Quantum bond vibrations in an acyclic C₁₃H₁₅⁻ skeleton

In a Su–Schrieffer–Heeger model without Coulomb terms, 14 π electrons in all, each of spin ½, move on 13 carbon atoms, bonded along 1–2–3–4–5–6–7–8, 5–11–12, 6–9–10, 11–13. The one-electron matrix h has −t on each of the 12 bonds, and each t is the coordinate of its own untruncated oscillator, with the potential (t − 1)²/κ and the quantum ω. In units of an unstrained bond's hopping, κ = 1 and ω = 0.2. Enclose the ground energy E, counted from the free oscillators' zero-point energy.

Bounds are rounded outwards (lower ones down, upper ones up), and both terms of a bond's energy are rounded so as to lower it. The tables' gaps come from the printed numbers.

At t = 1, det(x + h) = x(x − 1)(x + 1)(x¹⁰ − 11x⁸ + 41x⁶ − 61x⁴ + 30x² − 2). The occupied Hückel levels are −2.240, −1.660, −1.540, −1.000, −0.881, −0.280, 0, which before rounding give −15.203. A Lewis structure that doubles 1–2, 3–4, 5–6, 7–8, 9–10, 11–13, at t = 2, gives E ≤ −6·3 = −18.

At any geometry the electrons' energy is at least −tr|X| + μ, with X = h − μ, and tr|X| ≤ tr(A + XA⁻¹X)/2 for every matrix A > 0. That is quadratic in the t's, so H lies above a set of softened harmonic oscillators. For μ = 0 and a diagonal A, each atom adds −A/2. A bond gains −ct², with c the mean of 1/A on its two atoms, and its ground energy is −c/(1 − κc) + (ω/2)(√(1 − κc) − 1).
A = 2.4, as in McClelland's bound, gives E ≥ −13·1.2 − 12(0.7143 + 0.0237) = −24.456. Better, take A = 1.9 on the five atoms with one bond, 2.5 on the five atoms with two bonds and 2.8 on the three atoms with three bonds:
three bonds of type 1–2: c = 44/95, 1 − κc = 51/95, energy −0.8628 − 0.0268
two bonds of type 1–3: c = 235/532, 1 − κc = 297/532, energy −0.7913 − 0.0253
two bonds of type 2–2: c = 2/5, 1 − κc = 3/5, energy −0.6667 − 0.0226
three bonds of type 2–3: c = 53/140, 1 − κc = 87/140, energy −0.6092 − 0.0212
two bonds of type 3–3: c = 5/14, 1 − κc = 9/14, energy −0.5556 − 0.0199
So E ≥ −(5·1.9 + 5·2.5 + 3·2.8)/2 − 3·0.8896 − 2·0.8166 − 2·0.6893 − 3·0.6304 − 2·0.5755 = −23.9228.

From above, relaxing the bonds to t = 1 + κp, with p the bond order, moves the levels to −3.46, −2.70, −2.51, −1.93, −1.64, −0.76, 0, at an elastic cost of 5.467. From the unrounded levels, that determinant gives E ≤ −20.523, and mixing in states with one phonon and one electron–hole pair gives E ≤ −20.608 (20 ms). The unrounded levels' HOMO–LUMO gap goes from 0.280 to 0.758. The tables give upper minus lower bound relative to the upper bound's gain over Hückel, here 5.405. The choice A = |X|, with μ at the Fermi level, makes the inequality exact at one geometry. At the relaxed one its diagonal is 1.79, 2.29, 2.10, 2.15, 2.31, 2.31, 2.27, 1.80, 2.27, 1.80, 2.64, 1.32, 1.32. The first two rows are worked above, and the last bound is a separate certificate with a full matrix A.
A | E ≥ | gap
a number | −24.456 | 71%
by number of bonds | −23.9228 | 61%
|X| with every t ≈ 1.63 | no bound: the oscillators are unstable | undefined
|X| at the relaxed geometry | no bound: the oscillators are unstable | undefined
optimized (30 ms) | −21.122 | 9.5%

The optimized A leaves frequencies of 0.17, 0.39, 0.46, 0.48, 0.51, 0.58, 0.62, 0.72, 0.74, 0.76, 0.77, 0.80 times ω. Against the determinant it loses 0.599, 16% of that in the potential's minimum and 84% in zero-point energy, while the phonon admixture gains 0.085. Uncertified:
bonds | Hückel p | relaxed t | mean t in the lower bound
1–2 | 0.86 | 1.93 | 1.88
2–3 | 0.50 | 1.36 | 1.41
3–4 | 0.76 | 1.86 | 1.77
4–5 | 0.51 | 1.39 | 1.47
5–6 | 0.63 | 1.77 | 1.64
5–11 | 0.38 | 1.30 | 1.32
6–7, 6–9 | 0.45 | 1.35 | 1.39
7–8, 9–10 | 0.88 | 1.93 | 1.89
11–12, 11–13 | 0.65 | 1.67 | 1.65

one change | range of relaxed t | E ≥, relaxed A | E ≥, optimized A | E ≤ | gap
ω = 0.03 | as above | unstable | −20.659 | −20.537 | 2.3%
ω = 0.3 | as above | unstable | −21.365 | −20.645 | 13%
ω = 0.5 | as above | unstable | −21.818 | −20.713 | 20%
ω = 1 | as above | unstable | −22.836 | −20.851 | 35%
κ = 0.1 | 1.04 to 1.09 | −15.813 | −15.809 | −15.735 | 14%
κ = 0.2 | 1.07 to 1.18 | −16.419 | −16.407 | −16.268 | 13%
κ = 0.3 | 1.11 to 1.27 | −17.026 | −17.000 | −16.803 | 12%
κ = 1.2 | 1.34 to 2.13 | unstable | −22.304 | −21.714 | 9.1%
κ = 1.5 | 1.40 to 2.42 | unstable | −24.085 | −23.390 | 8.5%